Charge transfer with four strictly correlated electrons on 8 sites of a triangular lattice

A finite lattice model has four electrons, at most one per site. Along two unit vectors at 60°, the sites are A (2,0), B (1,1), C (2,1), D (0,2), E (1,2), F (2,2), G (0,3), H (1,3):

    A
   B C
  D E F
   G H

The gate-screened pair energy 120(1/r − 1/√(r² + 9)) is rounded to w = 82, 35, 27, 15 at squared distances r² = 1, 3, 4, 7. For 0 ≤ x ≤ 0.75 the mean occupations are ρ = A x, B 0.5, C 0.45, D 0.75 − x, E 0.9 − x, F 0.15 + x, G 0.6, H 0.65. A plan is a mixture of configurations (lists of occupied sites) with these means, and V(x) is the least mean repulsion of any plan.

The pair energies are
   B  C  D  E  F  G  H
A 82 82 27 35 27 15 15
B    82 82 82 35 35 27
C       35 82 82 27 35
D          82 27 82 35
E             82 82 82
F                35 82
G                   82

Lower bounds. For a potential u on the sites, let c be the least of repulsion minus summed u over the 70 configurations. Averaging over a plan gives V(x) ≥ c + Σ u_i ρ_i(x), a line of slope u_A + u_F − u_D − u_E. Each u below is optimal at the stated x, and a configuration that attains c is in brackets.
1. At x = 0, u = (0, 114, 75, 153, 208, 75, 153, 114) has c = 276 − 475 = −199 (ADEH) and Σuρ = 569.85 − 286x, so V ≥ 370.85 − 286x.
2. At x = 0.75, u = (27, 55, 102, 0, 110, 102, 43, 90) has c = 268 − 274 = −6 (ABFH) and Σuρ = 272 + 19x, so V ≥ 266 + 19x.
3. Lines 1 and 2 cross at x ≈ 0.34, where u = (0, 75, 75, 71, 134, 71, 67, 67) has c = 280 − 276 = 4 (ADEF) and Σuρ = 339.5 − 134x, so V ≥ 343.5 − 134x.
4. Lines 1 and 3 cross at x ≈ 0.18, where u = (0, 114, 75, 122, 177, 44, 122, 83) has c = 276 − 382 = −106 (ADEH) and Σuρ = 475.3 − 255x, so V ≥ 369.3 − 255x.
5. Lines 2 and 3 cross at x ≈ 0.51, where u = (0, 67, 75, 12, 122, 75, 20, 67) has c = 268 − 209 = 59 (ABFH) and Σuρ = 252.85 − 59x, so V ≥ 311.85 − 59x.
6. Lines 3 and 4 cross at x ≈ 0.21, where u = (0, 83, 75, 91, 146, 75, 91, 83) has c = 276 − 320 = −44 (ADEH) and Σuρ = 394.7 − 162x, so V ≥ 350.7 − 162x.
7. Lines 3 and 5 cross at x ≈ 0.42, where u = (0, 75, 79, 36, 134, 75, 32, 67) has c = 280 − 245 = 35 (ADEF) and Σuρ = 294.65 − 95x, so V ≥ 329.65 − 95x.
8. Lines 2 and 5 cross at x ≈ 0.59, where u = (23, 55, 98, 0, 110, 90, 35, 82) has c = 268 − 250 = 18 (ABFH) and Σuρ = 258.4 + 3x, so V ≥ 276.4 + 3x.
9. Lines 3 and 6 cross at x ≈ 0.26, where u = (0, 75, 75, 83, 146, 83, 91, 91) has c = 276 − 320 = −44 (ADEH) and Σuρ = 391.1 − 146x, so V ≥ 347.1 − 146x.
10. Lines 3 and 7 cross at x ≈ 0.36, where u = (0, 75, 75, 36, 134, 71, 32, 67) has c = 280 − 241 = 39 (ADEF) and Σuρ = 292.25 − 99x, so V ≥ 331.25 − 99x.
11. Lines 5 and 7 cross at x ≈ 0.49, where u = (0, 75, 83, 36, 138, 83, 36, 75) has c = 213 − 194 = 19 (ADFH) and Σuρ = 308.85 − 91x, so V ≥ 327.85 − 91x.
12. Lines 5 and 8 cross at x ≈ 0.57, where u = (0, 59, 75, 4, 114, 67, 12, 59) has c = 268 − 185 = 83 (ABFH) and Σuρ = 224.45 − 51x, so V ≥ 307.45 − 51x.
13. Lines 2 and 8 cross at x = 0.65, where u = (23, 55, 98, 0, 110, 98, 43, 90) has c = 268 − 266 = 2 (ABFH) and Σuρ = 269.6 + 11x, so V ≥ 271.6 + 11x.

Upper bounds. At both ends, and wherever the highest line changes, a plan attains it:
x = 0: 0.25 BDEH + 0.2 CDEG + 0.15 BEGH + 0.15 CDEH + 0.1 BEFG + 0.1 CDGH + 0.05 DEFG costs 0.25·390 + 0.2·390 + 0.15·390 + 0.15·351 + 0.1·351 + 0.1·296 + 0.05·390 = 370.85.
Lines 1 and 4, x = 1.55/31 = 0.05: 0.2 BDEH + 0.2 BEFG + 0.15 CDEG + 0.15 CDEH + 0.15 CDGH + 0.1 BEGH + 0.05 ADEH costs 0.2·390 + 0.2·351 + 0.15·390 + 0.15·351 + 0.15·296 + 0.1·390 + 0.05·276 = 356.55.
Lines 4 and 6, x = 18.6/93 = 0.2: 0.3 BEFG + 0.2 ADEH + 0.2 CDEH + 0.15 BCGH + 0.1 CDGH + 0.05 BDFG costs 0.3·351 + 0.2·276 + 0.2·351 + 0.15·288 + 0.1·296 + 0.05·296 = 318.3.
Lines 6 and 9, x = 3.6/16 = 0.225: 0.3 BEFG + 0.225 ADEH + 0.175 BCGH + 0.15 CDEH + 0.075 CDGH + 0.05 CDFG + 0.025 BDFH costs 0.3·351 + 0.225·276 + 0.175·288 + 0.15·351 + 0.075·296 + 0.05·288 + 0.025·288 = 314.25.
Lines 9 and 3, x = 3.6/12 = 0.3: 0.25 BCGH + 0.15 ADEH + 0.15 AEFG + 0.15 BEFG + 0.15 CDEH + 0.1 BDFH + 0.05 CDFG costs 0.25·288 + 0.15·276 + 0.15·276 + 0.15·351 + 0.15·351 + 0.1·288 + 0.05·288 = 303.3.
Lines 3 and 10, x = 12.25/35 = 0.35: 0.3 BCGH + 0.25 AEFG + 0.15 BDFH + 0.15 CDEH + 0.05 ADEF + 0.05 ADEH + 0.05 BEFG costs 0.3·288 + 0.25·276 + 0.15·288 + 0.15·351 + 0.05·280 + 0.05·276 + 0.05·351 = 296.6.
Lines 10 and 7, x = 1.6/4 = 0.4: 0.3 AEFG + 0.3 BCGH + 0.15 BDFH + 0.1 CDEH + 0.05 ADEF + 0.05 ADFH + 0.05 BCEH costs 0.3·276 + 0.3·288 + 0.15·288 + 0.1·351 + 0.05·280 + 0.05·213 + 0.05·390 = 291.65.
Lines 7 and 11, x = 1.8/4 = 0.45: 0.3 AEFG + 0.25 BCGH + 0.15 ADFH + 0.1 BCEH + 0.1 BDFH + 0.05 BCFG + 0.05 CDEH costs 0.3·276 + 0.25·288 + 0.15·213 + 0.1·390 + 0.1·288 + 0.05·296 + 0.05·351 = 286.9.
Lines 11 and 5, x = 16/32 = 0.5: 0.25 ADFH + 0.25 AEFG + 0.25 BCGH + 0.1 BCEH + 0.1 BCFG + 0.05 BEFH costs 0.25·213 + 0.25·276 + 0.25·288 + 0.1·390 + 0.1·296 + 0.05·390 = 282.35.
Lines 5 and 12, x = 4.4/8 = 0.55: 0.3 AEFG + 0.25 BCGH + 0.2 ADFH + 0.1 BCFH + 0.05 ABFH + 0.05 BCEH + 0.05 BCFG costs 0.3·276 + 0.25·288 + 0.2·213 + 0.1·343 + 0.05·268 + 0.05·390 + 0.05·296 = 279.4.
Lines 12 and 8, x = 31.05/54 = 0.575: 0.3 AEFG + 0.25 BCGH + 0.175 ADFH + 0.125 BCFH + 0.075 ABFH + 0.05 BCFG + 0.025 ACEH costs 0.3·276 + 0.25·288 + 0.175·213 + 0.125·343 + 0.075·268 + 0.05·296 + 0.025·331 = 278.125.
Lines 8 and 13, x = 4.8/8 = 0.6: 0.3 AEFG + 0.2 BCGH + 0.15 ADFH + 0.15 BCFH + 0.1 ABFH + 0.05 ACGH + 0.05 BCFG costs 0.3·276 + 0.2·288 + 0.15·213 + 0.15·343 + 0.1·268 + 0.05·256 + 0.05·296 = 278.2.
Lines 13 and 2, x = 5.6/8 = 0.7: 0.2 ABFH + 0.2 AEFG + 0.15 ACGH + 0.15 BCFG + 0.15 BCFH + 0.1 AFGH + 0.05 ADFH costs 0.2·268 + 0.2·276 + 0.15·256 + 0.15·296 + 0.15·343 + 0.1·256 + 0.05·213 = 279.3.
x = 0.75: 0.25 ABFH + 0.15 AEFG + 0.15 AFGH + 0.15 BCFH + 0.1 ACFG + 0.1 ACGH + 0.1 BCFG costs 0.25·268 + 0.15·276 + 0.15·256 + 0.15·343 + 0.1·268 + 0.1·256 + 0.1·296 = 280.25.
Mixing neighbouring plans attains it in between, so V is exact throughout. Its greatest sag below its end-to-end chord is 31.97, and relative to that the largest gap was 78% with 2 lines, 20% with 3 or 4, 8.2% with 5 or 6, 3.1% with 7, 1.6% with 8 and 1.3% with 9 to 12.

At a kink two potentials are optimal, so their difference stops a combination of counts n from fluctuating:
x | slope | in every optimal plan
0.05 | −286 → −255 | n(ABC) = 1
0.2 | −255 → −162 | 2n(F) + n(ACH) = 2
0.225 | −162 → −146 | n(FH) − n(BD) = 0
0.3 | −146 → −134 | n(ABC) − n(GH) = 0
0.35 | −134 → −99 | n(DG) = 1
0.4 | −99 → −95 | n(CF) = 1
0.45 | −95 → −91 | 2n(FH) + n(CEG) = 4
0.5 | −91 → −59 | n(A) − n(EG) − 2n(D) = −1, and also n(AB) = 1
0.55 | −59 → −51 | n(AC) = 1
0.575 | −51 → 3 | n(BDE) = 1
0.6 | 3 → 11 | n(FGH) = 2
0.7 | 11 → 19 | n(ACF) = 2
For any bias b between −255 and −162, V(x) − bx is least at x = 0.2.